Magnetization steps of spins 1/2 and 1 on a supertetrahedron

Sites 1, 2, 3, 4 have spin s = 1/2; sites 5…10 have spin s = 1. H = Σ J Sᵢ·Sⱼ over 24 bonds:
J = 2 on 1–5, 1–6, 1–7, 2–5, 2–8, 2–9, 3–6, 3–8, 3–10, 4–7, 4–9, 4–10
J = 1 on 5–6, 5–7, 5–8, 5–9, 6–7, 6–8, 6–10, 7–9, 7–10, 8–9, 8–10, 9–10
Bound the lowest energy E(S) of each total spin. With M the total Sᶻ, which M are provably the ground state's in H − hM?

Bounds on E(S) are rounded outwards (lower ones down, upper ones up). Gaps, steps and percentages come from the printed numbers.

The polarized state has E(8) = 24×1 = 24. A magnon Σ uᵢS⁻ᵢ lowers this by ε if εuᵢ = Σⱼ J sⱼ(uᵢ − uⱼ). Here Σⱼ J sⱼ is 6 on every site, which leads to ε(ε − 4)³(ε − 8)⁶ = 0. The largest ε is 8 (6-fold). With each spin split into 2s spins 1/2, magnons are bosons whose hard cores and SᶻSᶻ repulsion (J > 0) only raise the energy, so E(8 − k) ≥ 24 − 8k, and ε is the saturation field. A mode with this ε has u = 1 on {1,2} and −1 on {5}, and 0 elsewhere. Another lives on {3,4,10}. No bond joins these sets, so the bound is attained for k ≤ 2, and M jumps by at least 2 at h = 8.

For S = 4, split H − 6.25M into solvable pieces, whose minima add up to a lower bound. S(A) sums the spins on the sites A, and a ⊗ b → c gives the sizes of two spins and of their sum. M′ is a piece's own M:
  S₅·S(1,2) − 1.25M′ is least at 1 ⊗ 1 → 1: −1 − 1.25×1 = −2.25; likewise S₆·S(1,3), S₇·S(1,4), S₈·S(2,3), S₉·S(2,4) and S₁₀·S(3,4)
  0.5 S(1,5,6,7)² − 2.5M′ is least at spin 3/2: 0.5×3.75 − 2.5×(3/2) = −1.875; likewise S(2,5,8,9)², S(3,6,8,10)² and S(4,7,9,10)²
Bonds in several pieces get their full J: 2×1 = 2 on 1–5 (and bonds equivalent by symmetry). The pieces' fields total 2.5 + 3×1.25 = 6.25 on 1, 2, 3, 4; 2×2.5 + 1.25 = 6.25 on 5…10. Subtract the squares' s(s+1) terms, 13.5. The sum is −6×2.25 − 4×1.875 − 13.5 = −34.5, so at M = S, E(S) ≥ −34.5 + 6.25S.

A moment bound minimizes ⟨H⟩ requiring only ⟨O†O⟩ ≥ 0 for spin polynomials O of a given degree (at degree 3, scalars and vectors on connected sites), and that S² acts as S(S+1) in the moments used. From degree 2 it also uses two facts about a sector's lowest state: ⟨[H, Sᵢ·Sⱼ×Sₖ]⟩ = 0, and ⟨[O, [H, O]]⟩ ≥ 0 for O = Σ c Sᵢ·Sⱼ. At S = 4 the sizes are 5 (<0.1 s), 57 (<0.1 s) and 392 (0.7 s) moments. Certified bounds on E(S), with the pieces retuned for each S:
S | multiplets | magnons ≥ | pieces ≥ | degree 1 ≥ | degree 2 ≥ | degree 3 ≥ | trial ≤
7 | 9 | 16.000 | 14.833 | 9.999 | 15.200 | 15.929 | 16.000
6 | 41 | 8.000 | 5.666 | 2.999 | 7.226 | 7.909 | 8.000
5 | 123 | 0.000 | −2.800 | −3.001 | 0.244 | 0.581 | 0.627
4 | 267 | −8.000 | −9.500 | −8.001 | −5.416 | −5.218 | −5.166
3 | 435 | −16.000 | −14.750 | −12.001 | −9.411 | −9.124 | −8.899
2 | 530 | −24.000 | −18.500 | −15.001 | −12.341 | −12.036 | −11.872
1 | 450 | −32.000 | −20.000 | −17.001 | −14.261 | −13.961 | −13.706
0 | 178 | −40.000 | −20.000 | −18.001 | −15.196 | −14.863 | −14.790

Relative to the spectrum's width, about 24 + 14.79 = 38.79, the worst gaps to the trial energies are 65% for magnons (at S = 0), 17% for pieces (at S = 2), 15% for degree 1 (at S = 7), 2.1% for degree 2 (at S = 7) and 0.66% for degree 3 (at S = 1).

M = S is lowest wherever its trial energy − hS is below the lower bound − hS′ of every other spin S′. That proves these steps below saturation:
  M = 0 between h = 0 and −13.961 + 14.79 = 0.829
  M = 1 between h = −13.706 + 14.863 = 1.157 and −12.036 + 13.706 = 1.67
  M = 2 between h = −11.872 + 13.961 = 2.089 and −9.124 + 11.872 = 2.748
  M = 3 between h = −8.899 + 12.036 = 3.137 and −5.218 + 8.899 = 3.681
  M = 4 between h = −5.166 + 9.124 = 3.958 and 0.581 + 5.166 = 5.747
  M = 5 between h = 0.627 + 5.218 = 5.845 and 8 − 0.627 = 7.373
  M = 6 between h = 8 − 0.581 = 7.419 and 16 − 8 = 8
The widest of these, at 1/2 of the full M, spans 22% of the saturation field.